Glauber dynamics of the Ising ferromagnet in a field on the cubic lattice with a site on every edge

Every site of the cubic lattice with a site on every edge (each corner site has 6 neighbours; each edge site has 2 neighbours) has a spin + or −. A configuration's weight has a factor 2 per bond with equal spins and 5 per +. At rate 1 each site is redrawn given the rest. Bound the generator's least nonzero decay rate Δ, for all large periodic systems whose sides are multiples of 6 cells.

All bounds and ranges are rounded outwards (lower limits down, upper ones up). The percentage width comes from the printed bounds.

Dobrushin's bound. A one-site difference between two coupled copies heals at rate 1. It spreads to a neighbour no faster than its influence, the total variation by which it changes that neighbour's law. So Δ ≥ 1 − Σ influence. Throughout, outside neighbours are treated as independent, even if shared or adjacent, which only adds cases. A site's law, as one neighbour (the partner) changes, with one row for each value of its odds:
other neighbours | odds +:− without the partner | P(+) if the partner is +, − | influence
corner site:
+++++ | 160:1 | 320/321, 80/81 | 80/8667
++++− | 40:1 | 80/81, 20/21 | 20/567
+++−− | 10:1 | 20/21, 5/6 | 5/42
++−−− | 5:2 | 5/6, 5/9 | 5/18
+−−−− | 5:8 | 5/9, 5/21 | 20/63
−−−−− | 5:32 | 5/21, 5/69 | 80/483
edge site:
+ | 10:1 | 20/21, 5/6 | 5/42
− | 5:2 | 5/6, 5/9 | 5/18
Here weighting corner and edge sites 5:3 multiplies each term by the neighbour's weight over the site's, and 1 − max((18/5)·5/18, (10/3)·20/63) is about −0.058, so it fails.

Pairs. Minus the generator is a sum H of projectors hₓ = 1 − (conditional average over site x), which commute unless adjacent, so H² ≥ H + Σ{h,h′} over bonds. Also {h,h′} ≥ −c(th + h′/t) for any t > 0, with c the two sites' maximal correlation given the rest. The largest distinct values:
their odds without each other | joint weights | c²
10:1, 5:2 | [[100,20], [5,4]] | 300²/(120·9·105·24) = 25/756
5:2, 5:2 | [[25,5], [5,4]] | 75²/(30·9·30·9) = 25/324
5:8, 10:1 | [[100,5], [80,16]] | 1200²/(105·96·180·21) = 50/1323
5:8, 5:2 | [[25,5], [20,16]] | 300²/(30·36·45·21) = 50/567
5:32, 10:1 | [[100,5], [320,64]] | 4800²/(105·384·420·69) = 0.0197
5:32, 5:2 | [[25,5], [80,64]] | 1200²/(30·144·105·69) = 0.0460
So c ≤ 0.297. Then weighting corner and edge sites 7:4 multiplies each term by the neighbour's weight over the site's, and 1 − max((24/7)·0.297, (7/2)·0.297) is about −0.040, so it fails.

The coefficient of h may depend on the other sites, which h leaves alone. An exact check shows {h,h′} + ah + a′h′ ≥ 0 with these a, listed by the site's odds without its partner, for partner +, −:
corner site: 160:1 → 0.1, −0.1; 40:1 → 0.15, −0.11; 10:1 → 0.21, −0.1; 5:2 → 0.31, 0; 5:8 → 0.32, 0.08; 5:32 → 0.22, 0.1
edge site: 10:1 → 0.3, 0.08; 5:2 → 0.52, 0.3
Over its bonds, a site's a add up, for example, to −0.1 + 5·0.15 = 0.65 amid +++++− (corner); −2·0.11 + 4·0.21 = 0.62 amid ++++−− (corner); −3·0.1 + 3·0.31 = 0.63 amid +++−−− (corner); 4·0 + 2·0.32 = 0.64 amid ++−−−− (corner); 2·0.3 = 0.6 amid ++ (edge); 0.08 + 0.52 = 0.6 amid +− (edge); 2·0.3 = 0.6 amid −− (edge). The largest possible sum is 0.65, so Δ ≥ 0.35.

Clusters. A semidefinite program shares the products in H² among the bonds and the connected sets of k sites, so that each set's Σb{h,h′} + Σah is ≥ 0 for every boundary. Then Δ ≥ 1 − Σa, summed over the sets that contain a site.
k | shapes | boundary cases | Δ ≥ (each a constant) | Δ ≥ (each a depends on the neighbours) | unknowns in the latter | seconds
2 | 1 | 12 | fails (≈ −0.029) | 0.403 | 16 | 0.03
3 | 2 | 48 | 0.121 | 0.527 | 54 | 0.1
4 | 2 | 88 | 0.154 | 0.591 | 84 | 1
5 | 4 | 259 | 0.170 | 0.673 | 158 | 20
Without the positive products of non-neighbours, k = 5 gives 0.449.

Upper bound. Δ ≤ ⟨H²⟩/⟨H⟩ for any test function. Take Σεₓuₓ, with u = 1, −1 on +, − and ε of one sign, of size 3:1 on corner and edge sites. With dₓ = hₓuₓ, the ratio is 1 + 2Σ_bonds Re(ε*ε′)⟨dd′⟩/Σ_sites |ε|²⟨d²⟩. Each average lies between its extremes over all boundary conditions of a surrounding patch:
patch | ⟨d²⟩ corner | ⟨d²⟩ edge | ⟨dd′⟩ | Δ ≤
8 sites (0.04 s) | 0.026 to 0.106 | 0.185 to 0.49 | −0.0265 to −0.0032 | 0.953
10 sites (0.04 s) | 0.0269 to 0.0975 | 0.185 to 0.321 | −0.0175 to −0.0032 | 0.938
14 sites (0.07 s) | 0.027 to 0.0821 | 0.186 to 0.201 | −0.0108 to −0.0032 | 0.915
20 sites (2 s) | 0.027 to 0.0654 | 0.186 to 0.199 | −0.00894 to −0.00326 | 0.902
Per cell, the last is 1 + (−36·0.00326)/(9·0.0654 + 3·0.199). So 0.673 ≤ Δ ≤ 0.902, a width of 25% of the upper bound.